Binary alloy on the hcp lattice, with V₁, V₁′, V₄ and W

The infinite hcp lattice consists of the integer points (x, y, z) with x − y ≡ 0 mod 3 for even z and x − y ≡ 1 mod 3 for odd z, with metric R² = x² + xy + y² + 2z². Each site has an occupation n = 0 or 1, and H = Σ V nᵢnⱼ + Σ W nᵢnⱼnₖ, counting each pair once, with couplings labelled by symmetry class. A solute atom has n = 1, and a host atom n = 0. W acts on every image of the equilateral triangle (0,0,0), (1,1,0), (1,0,1) (6 per site).

class | R² | example | pairs per site
1 | 3 | (0,0,0) to (1,1,0), Δz = 0 | 3
1′ | 3 | (0,0,0) to (1,0,1), Δz = ±1 | 3
4 | 9 | (0,0,0) to (2,1,1), Δz = ±1 | 6

Bound the least energy per site E₀ at each concentration θ from 0 to 1, for (V₁, V₁′, V₄, W) = (10, −10, 5, −4) and (8, −7, −2, 3).

With spatial averages θ = ⟨n⟩, P = ⟨nᵢnⱼ⟩ and T = ⟨nᵢnⱼnₖ⟩, the energy per site is E = 3V₁P₁ + 3V₁′P₁′ + 6V₄P₄ + 6WT. An inequality that holds in every state of a small cluster can be averaged over all the cluster's symmetry images. That makes it a linear constraint on these moments in any configuration, periodic or not. Below, a, b, c, … are the values on a cluster's sites, in order, and brackets give the classes of their pairs. Coexisting domains of two structures attain the chord between their points (θ, E). Kanamori's method proves a chord to be E₀ by writing E minus the chord as a sum of nonnegative terms.

For (10, −10, 5, −4), E = 30P₁ − 30P₁′ + 30P₄ − 24T. A search of periodic cells suggests these structures, with moments (θ, P₁, P₁′, P₄, T):
I: the pure host; (0, 0, 0, 0, 0); E = 0
II: solute atoms only at (2,−1,0), (0,0,0), (4,1,0), (0,−1,1), (1,0,1), (5,1,1), with periods (0,0,2), (3,3,0), (−3,6,0) (18-site cell, space group P6₃/mmc); (1/3, 1/9, 2/9, 0, 1/9); E = −6
III: solute atoms only where 2x − 4y + 7z ≡ 0, 1, 2, 3, 6, 11 mod 14 (14-site cell, space group P6₃/m); (3/7, 1/7, 2/7, 1/14, 1/7); E = −39/7
IV: host atoms only where 2x − 4y + 7z ≡ 0, 1, 2, 3, 6, 11 mod 14 (14-site cell, space group P6₃/m); (4/7, 2/7, 3/7, 3/14, 2/7); E = −33/7
V: host atoms only at (2,−1,0), (0,0,0), (4,1,0), (0,−1,1), (1,0,1), (5,1,1), with periods (0,0,2), (3,3,0), (−3,6,0) (18-site cell, space group P6₃/mmc); (2/3, 4/9, 5/9, 1/3, 4/9); E = −4
VI: the pure solute; (1, 1, 1, 1, 1); E = 6

On the triangle a (0,0,0), b (1,1,0), c (0,−1,1) [ab in class 1; ac in 1′; bc in 4], the integer N = b+c−a has ⟨N⟩ = θ and ⟨N²⟩ = 3θ − 2P₁ − 2P₁′ + 2P₄, so N(N−1) ≥ 0 gives L₁ = θ − P₁ − P₁′ + P₄ ≥ 0.
On the equilateral triangle a (0,0,0), b (1,1,0), c (1,0,1) [ab in class 1; abc in T], L₂ = ⟨ab(1−c)⟩ = P₁ − T ≥ 0.
On (0,0,0), (1,1,0), (1,0,1) [ac, bc in class 1′; abc in T], L₃ = ⟨c(1−a)(1−b)⟩ = θ − 2P₁′ + T ≥ 0.
Chord I–II is exact, as E + 18θ = 6L₁ + 36L₂ + 12L₃ + 24P₄ ≥ 0.
On the regular tetrahedron a (2,−1,0), b (0,0,0), c (1,1,0), d (1,0,1) [ab, ac, bc in 1; ad, bd, cd in 1′], N = a+b+c−d has ⟨N⟩ = 2θ and ⟨N²⟩ = 4θ + 6P₁ − 6P₁′, so N(N−1) ≥ 0 gives L₄ = θ + 3P₁ − 3P₁′ ≥ 0.
On a (0,0,0), b (1,1,0), c (−1,2,0), d (0,3,0), e (1,0,1), f (−1,1,1), g (2,1,1), k (0,2,1), add these lines, whose means follow the arrows:
  b + k − (c + e) − 2(d + g) → −4θ
  2(ac + ef) + ab + cd + eg + fk − (bd + gk) → 6P₁
  2bk − (ae + cf) − 2af → −2P₁′
  2(ag + cg + de + df) → 8P₄
  2dg − (ak + bf) → 0, in a further class 2, with R² = 6
  −(abe + bck + bdk + beg + bek + bgk + cdk + cfk) → −8T
Over 2⁸ states the least sum is −2, so L₅ = 1 − 2θ + 3P₁ − P₁′ + 4P₄ − 4T ≥ 0.
Chord II–III is exact, as E − ((9/2)θ − 15/2) = 3L₂ + 9L₃ + (3/2)L₄ + (15/2)L₅ ≥ 0.
On (0,0,0), (−1,2,0), (2,1,1) [ab in 1; ac, bc in 4], (a+b+c−1)(a+b+c−2) ≥ 0 gives L₆ = 1 − 3θ + P₁ + 2P₄ ≥ 0.
Chord III–IV is exact, as E − (6θ − 57/7) = (57/7)L₂ + (81/7)L₃ + (48/7)L₅ + (9/7)L₆ ≥ 0.
On the sites of L₄, N = a+b+c−d has ⟨N⟩ = 2θ and ⟨N²⟩ = 4θ + 6P₁ − 6P₁′, so (N−1)(N−2) ≥ 0 gives L₇ = 1 − θ + 3P₁ − 3P₁′ ≥ 0.
Chord IV–V is exact, as E − ((15/2)θ − 9) = 3L₂ + 9L₃ + (15/2)L₅ + (3/2)L₇ ≥ 0.
On (0,0,0), (2,1,1) [in class 4], L₈ = ⟨(1−a)(1−b)⟩ = 1 − 2θ + P₄ ≥ 0.
Chord V–VI is exact, as E − (30θ − 24) = 12L₁ + 24L₂ + 6L₇ + 18L₈ ≥ 0.

The formation energies E − 6θ are −8 (II), −57/7 (III), −57/7 (IV) and −8 (V). A linear program at fixed θ also bounds E₀, starting from the range that the one-site moment leaves each term alone (Fréchet's inequalities). The table gives its bound at the θ of II, III, IV and V as larger clusters are admitted, and the worst gap there, relative to the 92/9 by which V beats a random arrangement with the same θ, which has E = 56/9.

θ | 1/3 | 3/7 | 4/7 | 2/3 | gap
each term alone (Fréchet) | −18 | −162/7 | −156/7 | −16 | 172%
plus L on ≤ 3 sites | −6 | −45/7 | −39/7 | −4 | 8.4%
plus L on ≤ 4 sites | −6 | −45/7 | −39/7 | −4 | 8.4%
plus L on ≤ 8 sites | −6 | −39/7 | −33/7 | −4 | 0

For (8, −7, −2, 3), E = 24P₁ − 21P₁′ − 12P₄ + 18T. The candidates are:
I: θ = 0, E = 0
VII: solute atoms only where x + y ≡ 0 mod 3 (6-site cell, space group Cmcm); (1/3, 0, 1/9, 1/9, 0); E = −11/3
VIII: solute atoms only where x + y + z ≡ 0 mod 2 (4-site cell, space group Pmmn); (1/2, 1/6, 1/3, 1/3, 1/6); E = −4
IX: host atoms only where x ≡ 0 mod 3 (6-site cell, space group Cmcm); (2/3, 1/3, 4/9, 4/9, 2/9); E = −8/3
X: host atoms only where y + 2z ≡ 0 mod 4 (8-site cell, space group Pmmn); (3/4, 1/2, 1/2, 7/12, 1/4); E = −1
XI: host atoms only where 4x − y ≡ 0, 7 mod 18 (12-site cell, space group P2₁/m); (5/6, 2/3, 2/3, 3/4, 1/2); E = 2
VI: θ = 1, E = 9

On the tetrahedron a (0,0,0), b (1,1,0), c (−1,2,0), d (0,−1,1) [ab, ac, bc in 1; ad in 1′; bd, cd in 4], N = a+b+c−d has ⟨N⟩ = 2θ and ⟨N²⟩ = 4θ + 6P₁ − 2P₁′ − 4P₄, so N(N−1) ≥ 0 gives L₉ = θ + 3P₁ − P₁′ − 2P₄ ≥ 0.
On the regular tetrahedron a (2,−1,0), b (0,0,0), c (1,1,0), d (1,0,1) [ad, bd, cd in class 1′; abd, acd, bcd in T], L₁₀ = ⟨abcd + d(1−a)(1−b)(1−c)⟩ = θ − 3P₁′ + 3T ≥ 0.
Chord I–VII is exact, as E + 11θ = 2L₄ + 6L₉ + 3L₁₀ + 9T ≥ 0.
On the sites of L₅, add:
  2(d + g) − (c + e) − 2(a + f) → −2θ
  3(ac + ef) + 2(ab + bc + ek + fk) + bd + gk → 16P₁
  2af + ae + cf − (be + ck) − 2(bg + bk + dk) → −4P₁′
  −2(ag + cg + de + df) → −8P₄
  bdk + beg + bgk + cdk − (acf + aef) → 2T
Over 2⁸ states the least sum is −2, so L₁₁ = 1 − θ + 8P₁ − 2P₁′ − 4P₄ + T ≥ 0.
Chord VII–VIII is exact, as E − (−2θ − 3) = 5L₁₀ + 3L₁₁ ≥ 0.
On a (2,−1,0), b (0,0,0), c (1,1,0), d (−1,2,0), e (0,3,0), f (1,0,1), g (−1,1,1), k (2,1,1), l (0,2,1), add:
  −(b + d) − 2(f + l) − 3c → −9θ
  ab + ac + bc + bd + cd + ce + de + fg + fk + fl + gl + kl → 12P₁
  af + cf + ck + cl + el − (bg + dg) → 3P₁′
  −(ag + al + bk + dk + ef + eg) → −6P₄
  bdg + bfg + dgl − (abf + acf + cel + cfk + ckl + del) → −3T
Over 2⁹ states the least sum is −4, so L₁₂ = 4 − 9θ + 12P₁ + 3P₁′ − 6P₄ − 3T ≥ 0.
Chord VIII–IX is exact, as E − (8θ − 8) = 3L₃ + 7L₁₀ + 2L₁₂ ≥ 0.
On (0,0,0), (1,1,0), (1,0,1) [ab in 1; ac, bc in 1′; abc in T], L₁₃ = ⟨(1−a)(1−b)(1−c)⟩ = 1 − 3θ + P₁ + 2P₁′ − T ≥ 0.
On the sites of L₅, add:
  3(c + e) + d + g − (b + k) → 6θ
  3(cd + eg) + 2(bd + gk) + ac + bc + ef + ek → 14P₁
  −(bg + dk) − 2af − 4bk − 6(ae + be + cf + ck) → −32P₁′
  −3(ag + cg + de + df) → −12P₄
  ak + bf − 2ce → 0, in class 2
  4(abe + cfk) + 3(acf + aef + bck + bek) + bdk + bgk → 22T
Over 2⁸ states the least sum is −6, so L₁₄ = 3 + 3θ + 7P₁ − 16P₁′ − 6P₄ + 11T ≥ 0.
Chord IX–X is exact, as E − (20θ − 16) = 3L₃ + L₁₀ + 10L₁₃ + 2L₁₄ ≥ 0.
On (0,0,0), (1,0,1) [in class 1′], L₁₅ = ⟨(1−a)(1−b)⟩ = 1 − 2θ + P₁′ ≥ 0.
On the sites of L₅, add:
  5(d + g) − (b + c + e + k) → 6θ
  ab + cd + eg → 3P₁
  −(be + bg + bk + ck) − 2(ae + cf) − 4af → −12P₁′
  −3(ag + cg + de + df) → −12P₄
  ak + bf + ce − 3dg → 0, in class 2
  4(acf + aef) + bck + beg + bek + cfk → 12T
Over 2⁸ states the least sum is −4, so L₁₆ = 4 + 6θ + 3P₁ − 12P₁′ − 12P₄ + 12T ≥ 0.
Chord X–XI is exact, as E − (36θ − 28) = 27L₃ + 21L₁₃ + 3L₁₅ + L₁₆ ≥ 0.
On the sites of L₆, (a+b−c)(a+b−c−1) ≥ 0 gives L₁₇ = θ + P₁ − 2P₄ ≥ 0.
Chord XI–VI is exact, as E − (42θ − 33) = 36L₃ + 18L₁₃ + 15L₁₅ + 6L₁₇ ≥ 0.
The formation energies E − 9θ are −20/3 (VII), −17/2 (VIII), −26/3 (IX), −31/4 (X) and −11/2 (XI). At θ = 1/2 the linear program's bound, with Fréchet's inequalities always kept, drops from −4 to −21/4 without L₁₀. No other single L matters there.

The searches whose results were kept took 2 s.